Magnetization steps of spins 1/2 and 3/2 on a sawtooth ring of 7 triangles

Sites 1, 3, 5, 7, 9, 11, 13 have spin s = 3/2; sites 2, 4, 6, 8, 10, 12, 14 have spin s = 1/2. H = Σ J Sᵢ·Sⱼ over 21 bonds:
J = 1 on the path 1–2–…–14, 1–3, 1–13, 1–14, 3–5, 5–7, 7–9, 9–11, 11–13
Bound the lowest energy E(S) of each total spin. With M the total Sᶻ, which M are provably the ground state's in H − hM?

Bounds on E(S) are rounded outwards (lower ones down, upper ones up), and the largest ε is rounded up. Gaps, steps and percentages come from the printed numbers.

The polarized state has E(14) = 14×0.75 + 7×2.25 = 26.25. A magnon Σ uᵢS⁻ᵢ lowers this by ε if εuᵢ = Σⱼ J sⱼ(uᵢ − uⱼ). Here Σⱼ J sⱼ is 4 on {1,3,5,7,9,11,13} and 3 on {2,4,6,8,10,12,14}, which leads to ε(ε − 4)(ε⁶ − (45/2)ε⁵ + (801/4)ε⁴ − (7169/8)ε³ + (33663/16)ε² − (77175/32)ε + 64827/64)² = 0. The largest ε is just under 6.7426 (2-fold). With each spin split into 2s spins 1/2, magnons are bosons whose hard cores and SᶻSᶻ repulsion (J > 0) only raise the energy, so E(14 − k) ≥ 26.25 − 6.7426k, and ε is the saturation field.

For S = 4, split H − 3M into solvable pieces and their symmetry images, whose minima add up to a lower bound. S(A) sums the spins on the sites A. M′ is a piece's own M:
  0.5 S(1,2,3)² − 1.5M′ is least at spin 1/2: 0.5×0.75 − 1.5×(1/2) = −0.375 [7 images]
The pieces' fields total 2×1.5 = 3 on 1, 3, 5, 7, 9, 11, 13; 1.5 on 2, 4, 6, 8, 10, 12, 14. The field missing on single spins costs at most 7×1.5×(1/2) = 5.25. Subtract the squares' s(s+1) terms, 28.875. The sum is −7×0.375 − 5.25 − 28.875 = −36.75, so at M = S, E(S) ≥ −36.75 + 3S.

A moment bound minimizes ⟨H⟩ requiring only ⟨O†O⟩ ≥ 0 for spin polynomials O of a given degree (at degree 3, scalars and vectors on connected sites), and that S² acts as S(S+1) in the moments used. From degree 2 it also uses two facts about a sector's lowest state: ⟨[H, Sᵢ·Sⱼ×Sₖ]⟩ = 0, and ⟨[O, [H, O]]⟩ ≥ 0 for O = Σ c Sᵢ·Sⱼ. At S = 4 the sizes are 10 (<0.1 s), 295 (0.5 s) and 900 (2 s) moments. Certified bounds on E(S), with the pieces retuned for each S:
S | multiplets | magnons ≥ | pieces ≥ | degree 1 ≥ | degree 2 ≥ | degree 3 ≥ | trial ≤
13 | 13 | 19.507 | 19.250 | 3.779 | 19.164 | 19.493 | 19.508
12 | 84 | 12.764 | 12.250 | −1.800 | 12.630 | 12.921 | 13.148
11 | 364 | 6.022 | 5.250 | −6.841 | 6.645 | 6.950 | 7.308
10 | 1197 | −0.721 | −0.750 | −11.345 | 1.210 | 1.547 | 1.980
9 | 3185 | −7.463 | −5.750 | −15.313 | −3.674 | −3.317 | −2.830
8 | 7112 | −14.206 | −10.750 | −18.749 | −8.006 | −7.645 | −7.116
7 | 13,624 | −20.949 | −15.750 | −21.656 | −11.781 | −11.432 | −10.919
6 | 22,685 | −27.691 | −18.750 | −24.040 | −14.991 | −14.673 | −14.122
5 | 33,033 | −34.434 | −21.750 | −25.910 | −17.630 | −17.347 | −16.848
4 | 42,028 | −41.176 | −24.750 | −27.282 | −19.705 | −19.438 | −19.112
3 | 46,228 | −47.919 | −26.250 | −28.184 | −21.188 | −20.889 | −20.444
2 | 42,665 | −54.662 | −26.250 | −28.673 | −22.026 | −21.599 | −21.159
1 | 30,317 | −61.404 | −26.250 | −28.851 | −22.310 | −21.842 | −21.500
0 | 10,992 | −68.147 | −26.250 | −28.876 | −22.323 | −21.888 | −21.637

Relative to the spectrum's width, about 26.25 + 21.637 = 47.887, the worst gaps to the trial energies are 97.1% for magnons (at S = 0), 12% for pieces (at S = 3), 33% for degree 1 (at S = 13), 1.9% for degree 2 (at S = 8) and 1.2% for degree 3 (at S = 6).

M = S is lowest wherever its trial energy − hS is below the lower bound − hS′ of every other spin S′. That proves these steps below saturation:
  M = 12 between h = 13.148 − 6.95 = 6.198 and 19.507 − 13.148 = 6.359
  M = 13 between h = 19.508 − 12.921 = 6.587 and 26.25 − 19.508 = 6.742
The widest of these, at 6/7 of the full M, spans 2.4% of the saturation field. The table leaves M = 0, 1, 2, 3, 4, 5, 6, 7, 8, 9, 10 and 11 undecided.